Seven quantum particles joined as a network of 10 bonds: bounds from springs

Seven distinguishable particles of mass 1 move in the three-dimensional continuum at zero total momentum. They are bonded along 12, 16, 17, 23, 27, 34, 45, 47, 56, 67, and H = Σpᵢ²/2mᵢ + Σ_bonds v(r), with ħ = 1. Bound the ground-state energy E for v = √r and v = r.

Bounds are rounded outwards (lower ones down, upper ones up), and the constants in their formulas in the safe direction. Percentages come from the printed numbers.

If the kinetic energy is at least Σap², with each p conjugate to its bond, then E is at least the sum of the lowest levels e(a) of ap² + v. The naive split divides each particle's 1/2m equally among its bonds. Any springs kr²/2 on the bonds give a split that wastes nothing: if their ground state has ⟨r²⟩ = (3/2)D on a bond, then a = kD²/2 and p = Σₗ⟨rₗ·r⟩pₗ/⟨r²⟩ (optimized Hall–Post). In the tables D, a and e are rounded down in turn, and sums count each bond of a row. For k = 1 the normal modes' z = ω² solve (z² − 5z + 5)(z² − 6z + 7)(z² − 9z + 19) = 0, and are 1.38, 1.59, 3.38, 3.62, 4.41, 5.62, so Σω = ΣD ≈ 10.65.
bonds | naive a | D | a
12, 16 | 1/6 + 1/6 = 1/3 | 1.042944 | 0.543866
17 | 1/6 + 1/8 = 7/24 | 0.962967 | 0.463652
23, 56 | 1/6 + 1/4 = 5/12 | 1.146508 | 0.657240
27, 67 | 1/6 + 1/8 = 7/24 | 0.991142 | 0.491181
34, 45 | 1/4 + 1/6 = 5/12 | 1.145551 | 0.656143
47 | 1/6 + 1/8 = 7/24 | 1.031957 | 0.532467

For v = √r, scaling gives e(a) ≥ 1.83339 a^(1/5). The best springs obey k ∝ 1/D^(3/4), solved by iteration (0.06 s) and rounded.
bond | naive e | e at k = 1 | tuned k | D | a | e
12 (×2) | 1.471 | 1.62312 | 0.93 | 1.07713 | 0.53949 | 1.62050
17 | 1.432 | 1.57214 | 1 | 0.97802 | 0.47826 | 1.58193
23 (×2) | 1.538 | 1.68577 | 0.84 | 1.23789 | 0.64359 | 1.67871
27 (×2) | 1.432 | 1.59038 | 0.97 | 1.01808 | 0.50269 | 1.59777
34 (×2) | 1.538 | 1.68521 | 0.84 | 1.24040 | 0.64620 | 1.68007
47 | 1.432 | 1.61626 | 0.93 | 1.08044 | 0.54281 | 1.62249
Summing over bonds gives E ≥ 14.822 (naive), 16.35736 (k = 1) and 16.35852 (tuned k). Parabolas α + 0.208 kr²/2 that touch v lie above it, so envelope theory gives Σα + (3/2)Σω ≤ 10.382 + 15.188 × √0.208, and E ≤ 17.309. A Gaussian with variances sD has ⟨H⟩ ≤ 3.7969/s + 12.679 s^(1/4), so E ≤ 16.432 at s = 1.16. Write it as exp(−ρ²/4s). Any function of this hyperradius ρ sees at most −0.84376∇² + 6.2206 √ρ in 18 dimensions, the operator that reproduces those terms, so E ≤ 16.417.
Thus 16.35852 ≤ E ≤ 16.417. Relative to the best upper bound, the three splits fall short by 9.7%, 0.36% and 0.36%, and the envelope misses by 5.4%. Tuning the springs closes 2% of the gap left at k = 1.

For v = r, scaling gives e(a) ≥ 2.3381 a^(1/3). The best springs obey k ∝ 1/√D, solved by iteration (0.06 s) and rounded.
bond | naive e | e at k = 1 | tuned k | D | a | e
12 (×2) | 1.621 | 1.90850 | 0.96 | 1.062707 | 0.542086 | 1.90642
17 | 1.550 | 1.80964 | 1 | 0.971801 | 0.472198 | 1.82069
23 (×2) | 1.746 | 2.03284 | 0.9 | 1.200825 | 0.648891 | 2.02420
27 (×2) | 1.550 | 1.84477 | 0.98 | 1.007563 | 0.497439 | 1.85257
34 (×2) | 1.746 | 2.03171 | 0.9 | 1.201842 | 0.649990 | 2.02534
47 | 1.550 | 1.89507 | 0.96 | 1.060185 | 0.539516 | 1.90340
Summing over bonds gives E ≥ 16.426 (naive), 19.34035 (k = 1) and 19.34115 (tuned k). Parabolas α + 0.777 kr²/2 that touch v lie above it, so envelope theory gives Σα + (3/2)Σω ≤ 6.828 + 15.495 × √0.777, and E ≤ 20.487. A Gaussian with variances sD has ⟨H⟩ ≤ 3.87361/s + 16.7061 √s, so E ≤ 19.397 at s = 0.599. Functions of its hyperradius see at most −0.860803∇² + 3.99271 ρ in 18 dimensions, so E ≤ 19.385.
Thus 19.34115 ≤ E ≤ 19.385. Relative to the best upper bound, the three splits fall short by 15%, 0.23% and 0.23%, and the envelope misses by 5.7%. Tuning the springs closes 2% of the gap left at k = 1.